Free energy of the Ising ferromagnet on the square lattice

The infinite square lattice has a site at each integer (x,y). Bonds join sites that differ by (1,0) or (0,1). Each site has a spin + or −, and δᵢⱼ is 1 for equal spins and 0 otherwise. The Boltzmann weight has a factor 2^δᵢⱼ for each bond. Up to a shift of the energy's zero, that is H = −ΣJσᵢσⱼ with βJ = 0.347. Z sums these weights on a box of N sites with free boundaries. Bound p = lim (ln Z)/N, which is −βf per site.

Bounds are rounded outwards (lower ones down, upper ones up). Gaps and percentages come from the printed numbers.

Give the states +, − independent probabilities (9/10, 1/10) on every site. By Gibbs–Bogoliubov, p is at least any state's entropy plus its mean log weight, here 0.3251 + (41/25) ln 2, so p ≥ 1.4618.

Order the sites by y, then x, and write the weight as a product of one factor W per site, which depends on that site and on a few earlier ones, its shield. Summing over the last site turns its W into a number R(shield), and so on backwards, so each site multiplies Z by between min R and max R. Moving a positive factor from some sites in one W to their translates in another leaves p unchanged, and can make R more even. Site 0 is the origin, and its shield is the first k of 1, 2, … = (−1,0), (0,−1), (1,−1), (2,−1), (3,−1), (−2,0), (4,−1), (−3,0), (5,−1), (−4,0), (6,−1), (−5,0), (7,−1). Shield states are listed up to reversing all spins.

With nothing moved, only the sites that interact with site 0 matter.
W = 2^(δ₀₁ + δ₀₂), so R(++) = 4 + 1 = 5, R(+−) = 2×2 = 4.
Hence 4 ≤ e^p ≤ 5, and 1.386 ≤ p ≤ 1.610.

At k = 3, move factors from 1,2 to 0,3 and 2,3 to 1,0.
W = 2^(δ₀₁ + δ₀₂) · (14/11)^(δ₀₃ − δ₁₂) · (14/13)^(δ₀₁ − δ₂₃), so R(+++) = 4 + 143/196 = 927/196, R(++−) = 44/13 + 1 = 57/13, R(+−+) = 392/143 + 2 = 678/143, R(+−−) = 2 + 26/11 = 48/11.
Hence 48/11 ≤ e^p ≤ 678/143, and 1.473 ≤ p ≤ 1.557.

At k = 4, move factors from 1,2 to 0,3; 1,3 to 0,4 and 2,3 to 1,0.
W = 2^(δ₀₁ + δ₀₂) · (23/18)^(δ₀₃ − δ₁₂) · (33/31)^(δ₀₄ − δ₁₃) · (12/11)^(δ₀₁ − δ₂₃), so R(++++) = 4.000 + 0.674 = 4.674, R(+++−) = 4.475, R(++−+) = 4.635, R(++−−) = 4.480, R(+−++) = 4.667, R(+−+−) = 4.619, R(+−−+) = 2.129 + 2.343 = 4.472, R(+−−−) = 4.494.
Hence, rounding outwards, 4.471 ≤ e^p ≤ 4.674, and 1.497 ≤ p ≤ 1.543.

At k = 6, move factors from 1,2 to 0,3; 1,3 to 0,4; 1,4 to 0,5; 2,3 to 1,0 and 2,4 to 6,0.
W = 2^(δ₀₁ + δ₀₂) · (33/26)^(δ₀₃ − δ₁₂) · (15/14)^(δ₀₄ − δ₁₃) · (47/46)^(δ₀₅ − δ₁₄) · (13/12)^(δ₀₁ − δ₂₃) · (40/39)^(δ₀₆ − δ₂₄). The 32 sums run from R(++−+−−) = 3.491 + 1 = 4.491 to R(++−−++) = 3.578 + 1.071 = 4.649.
Hence, rounding outwards, 4.490 ≤ e^p ≤ 4.650, and 1.501 ≤ p ≤ 1.537.

Next, arbitrary moved factors are optimized for each side separately, the lower one by a local search. The upper bound is then the Markov entropy decomposition, which replaces the entropy per site by that of a site given its shield. Gaps are relative to Δ = p − 1.3863, the gain over uniformly random states, which is 0.134 at the midpoint of the best bounds.
k | shield states | p ≥ | p ≤ | gap/Δ | time
2 | 2 | 1.483 | 1.610 | 95% | 0.1 s
3 | 4 | 1.499 | 1.555 | 42% | 0.1 s
4 | 8 | 1.505 | 1.535 | 22% | 0.2 s
5 | 16 | 1.508 | 1.534 | 19% | 0.2 s
7 | 64 | 1.514 | 1.526 | 9.0% | 0.3 s
9 | 256 | 1.5176 | 1.5227 | 3.8% | 0.5 s
11 | 1,024 | 1.5189 | 1.5215 | 1.9% | 4 s
13 | 4,096 | 1.5195 | 1.5209 | 1.0% | 11 s

Adding (1,−1) at k = 3 divides the gap by 2.3, while adding (3,−1) at k = 5 removes 13% of it. The Bethe approximation, 1.5041, lies 11% of Δ below the best lower bound. At k = 9, the upper bound is 1.610 with nothing moved, no better with one-site factors, 1.5234 with pairs, no better with triples and 1.5227 with four-site factors, as with all factors.

The local distribution that attains the k = 13 upper bound has, uncertified, ⟨δᵢⱼ⟩ = 0.721, against 0.820 in the product state. With the weight 2^(δᵢⱼ) changed to w^(δᵢⱼ), w = 20/11 gives p ≤ 1.3878 and w = 11/5 gives p ≤ 1.6637. As p is convex in ln w, with slope 2⟨δᵢⱼ⟩, chords to p ≥ 1.5195 prove 0.690 ≤ ⟨δᵢⱼ⟩ ≤ 0.757, averaged over bonds. For the entropy s = p − 2⟨δᵢⱼ⟩ ln(2) that means 0.470 ≤ s ≤ 0.565, out of ln 2 = 0.693.